Moment hierarchy for the transverse-field Ising ferromagnet on the lonsdaleite lattice, J = (−1, −1), h = 2

Spins 1/2 with Pauli matrices X, Y, Z sit on the infinite lonsdaleite lattice (hexagonal diamond). Its 3D cell has four sites (A1 to A4), and A2(−1,0,0) is A2 shifted by (−1,0,0) cells. Each cell's eight bonds form two symmetry classes:
class 1, J₁ = −1: A1–A2, A1–A2(−1,0,0), A1–A2(0,1,0), A3–A4, A3–A4(−1,0,0), A3–A4(0,1,0) (making sheets)
class 2, J₂ = −1: A1–A3, A2–A4(0,0,−1) (making dimers)
H = Σ J ZᵢZⱼ − h Σ Xᵢ counts each bond once, with h = 2. Bound the ground-state energy per site, e.

Bounds and proved ranges are rounded outwards (lower ends down, upper ends up). Gaps and percentages come from the printed numbers.

Let z₁, z₂ be the means of ⟨ZZ⟩ over each class and x that of ⟨X⟩ over the sites. Then e = −1.5 z₁ − 0.5 z₂ − 2x. Squares give a first bound. Products are symmetrized, so that anticommuting strings cancel, and a string outside H is bounded by ±1.
Call A1 site 0 and A2, A2(−1,0,0), A2(0,1,0), A3 sites 1 to 4, with T₁ = Z₀Z₁+Z₀Z₂+Z₀Z₃, T₂ = Z₀Z₄ and T₃ = X₀. For V = −1.41 + 0.25 T₁ + 0.25 T₂ + T₃,
  0 ≤ V² = 1.9881 − 0.705 T₁ − 0.705 T₂ − 2.82 T₃ + 0.0625 T₁² + 0.125 T₁T₂ + 0.5 T₁T₃ + 0.0625 T₂² + 0.5 T₂T₃ + T₃².
On average T₁ = 3z₁, T₂ = z₂, T₃ = x, T₁² ≤ 9, T₁T₂ ≤ 3, T₁T₃ = 0, T₂² = 1, T₂T₃ = 0 and T₃² = 1, so −2.115 z₁ − 0.705 z₂ − 2.82 x ≥ −3.9881.
Multiplying by 0.7092 gives e ≥ −2.82837 + R, with the remainder R = −0.00005 z₁ − 0.00002 z₂ − 0.00006 x (rounded away from zero). Since z₁ ≤ 1, z₂ ≤ 1 and x ≤ 1, R ≥ −0.00013. So e ≥ −2.8285.

Any state bounds e from above. These repeat a unit along the given cell vectors, perhaps with commuting or disjoint gates on top, so that interval arithmetic can evaluate them on the infinite lattice.
optimized unit | repeated by | e ≤
four unentangled spins | (1,0,0) (0,1,0) (0,0,1) | −2.5 + 10⁻⁶
four spins with 8 commuting gates exp(−iθSᶻSᶻ), one a bond, in local axes | (1,0,0) (0,1,0) (0,0,1) | −2.5104
one 16-site cluster | (2,2,0) (1,0,1) (1,0,−1) | −2.5065
one 16-site cluster joined by four 4-site gates | (2,2,0) (1,−1,0) (0,1,1) | −2.5106

The matrix ⟨P†Q⟩ over any list of operators is positive semidefinite in every state. A ground state averaged over symmetries keeps its energy, so entries can be equated under translations and 24 point operations, and many vanish or coincide by spin symmetries and time reversal. Optimizing over the remaining entries, or moments, is a semidefinite program, whose dual certificate is verified in interval arithmetic. The list is centred on A1, with 1 included, and reach is the sum of an operator's sites' distances from the centre, in bonds. For example, with A1, A2, A3, A2(−1,0,0) as sites 0 to 3, the matrix's real part includes
P \ Q | Z₀ | Z₁ | Z₂ | Z₃ | iY₀
Z₀ | 1 | z₁ | z₂ | z₁ | x
Z₁ | z₁ | 1 | ⟨Z₁Z₂⟩ | ⟨Z₁Z₃⟩ | 0
Z₂ | z₂ | ⟨Z₁Z₂⟩ | 1 | ⟨Z₁Z₂⟩ | 0
Z₃ | z₁ | ⟨Z₁Z₃⟩ | ⟨Z₁Z₂⟩ | 1 | 0
iY₀ | x | 0 | 0 | 0 | 1

rung | operators added (how many) | moments | e ≥ | relative gap to −2.5106 | uncertified z₁, z₂, x | seconds
1 | X, Y, Z to reach 1 (15); H's own bond strings to reach 1 (4) | 16 | −2.6130 | 4.1% | 0.71, 0.71, 0.60 | <0.1
2 | X, Y, Z to reach 2 (51); H's own bond strings to reach 5 (52) | 162 | −2.5546 | 1.8% | 0.72, 0.72, 0.55 | <0.1
3 | other Pauli strings on bonds to reach 1 (32) | 263 | −2.5289 | 0.73% | 0.72, 0.72, 0.55 | 0.2
4 | products of spins two steps apart to reach 2 (162) | 879 | −2.5203 | 0.39% | 0.72, 0.72, 0.54 | 1
5 | three-spin products to reach 2 (162) | 1201 | −2.5173 | 0.27% | 0.72, 0.72, 0.54 | 3
6 | X, Y, Z to reach 3 (126); other Pauli strings on bonds to reach 3 (128); three-spin products to reach 3 (486) | 4390 | −2.5132 | 0.10% | 0.73, 0.73, 0.53 | 49
Three-spin products live on connected triples.

Starting from rung 5's −2.5173, each group of operators is either dropped or extended by one shell, and the extensions' gains were used to choose rung 6:
operators | e ≥ if dropped | next reach (how many) | moments | e ≥ if extended
X, Y, Z | −2.5175 | 3 (126) | 2183 | −2.5152
H's own bond strings | −2.5184 | 7 (116) | 2166 | −2.5173
other Pauli strings on bonds | −2.5176 | 3 (128) | 2261 | −2.5155
products of spins two steps apart | −2.5214 | not run | – | –
three-spin products | −2.5203 | 3 (486) | 2948 | −2.5147
Dropping products of spins two steps apart costs most, 0.0041 or 61% of that rung's gap. Of the extensions that were run, that of three-spin products gains most, 0.0026 or 39% of that rung's gap. Adding other Pauli strings on bonds gained 0.0257 at first, but only 0.0003 of that is lost by dropping them now.

Rung 6 raises the −2.8285 worked out above to −2.5132, with a separate certificate that isn't printed. So −2.5132 ≤ e ≤ −2.5106, which is 0.0106 to 0.0132 below the unentangled state's −2.5. Quantum Monte Carlo on 1024 sites at temperature 1/10 gives an uncertified −2.5115 ± 0.0006. Minimizing and maximizing a mean under rung 5 and e ≤ −2.5106 bounds it too.
symmetry-averaged mean | rung 6, uncertified | best trial state | proved range
z₁ | 0.728 | 0.733 | 0.652 to 0.783
z₂ | 0.728 | 0.734 | 0.648 to 0.785
x | 0.528 | 0.522 | 0.473 to 0.602
ZZ on A1–A4 (2 steps) | 0.714 | not run | 0.629 to 0.775
ZZ on A1–A1(1,0,0) (2 steps) | 0.714 | not run | 0.629 to 0.775
ZZ on A1–A3(0,0,−1) (3 steps) | 0.714 | not run | 0.613 to 0.782
ZZ on A1–A3(1,0,0) (3 steps) | 0.713 | not run | not run
ZZ on A1–A4(1,1,0) (4 steps) | 0.714 | not run | not run

At other values of h, rung 5 and a state with commuting gates, its repeating unit and angles chosen afresh for each row, give these bounds, beside the rung's uncertified means:
h | e ≥ | e ≤ | relative gap | z₁ | z₂ | x | ZZ on A1–A4
0.5 | −2.0314 | −2.0312 | 0.0098% | 0.98 | 0.98 | 0.13 | 0.98
1 | −2.1259 | −2.1256 | 0.014% | 0.94 | 0.94 | 0.25 | 0.94
1.5 | −2.2863 | −2.2845 | 0.079% | 0.85 | 0.85 | 0.39 | 0.85
2.5 | −2.8259 | −2.8071 | 0.67% | 0.54 | 0.54 | 0.70 | 0.50
3 | −3.2150 | −3.1802 | 1.1% | 0.33 | 0.33 | 0.85 | 0.26
4 | −4.1353 | −4.1204 | 0.36% | 0.15 | 0.15 | 0.96 | 0.07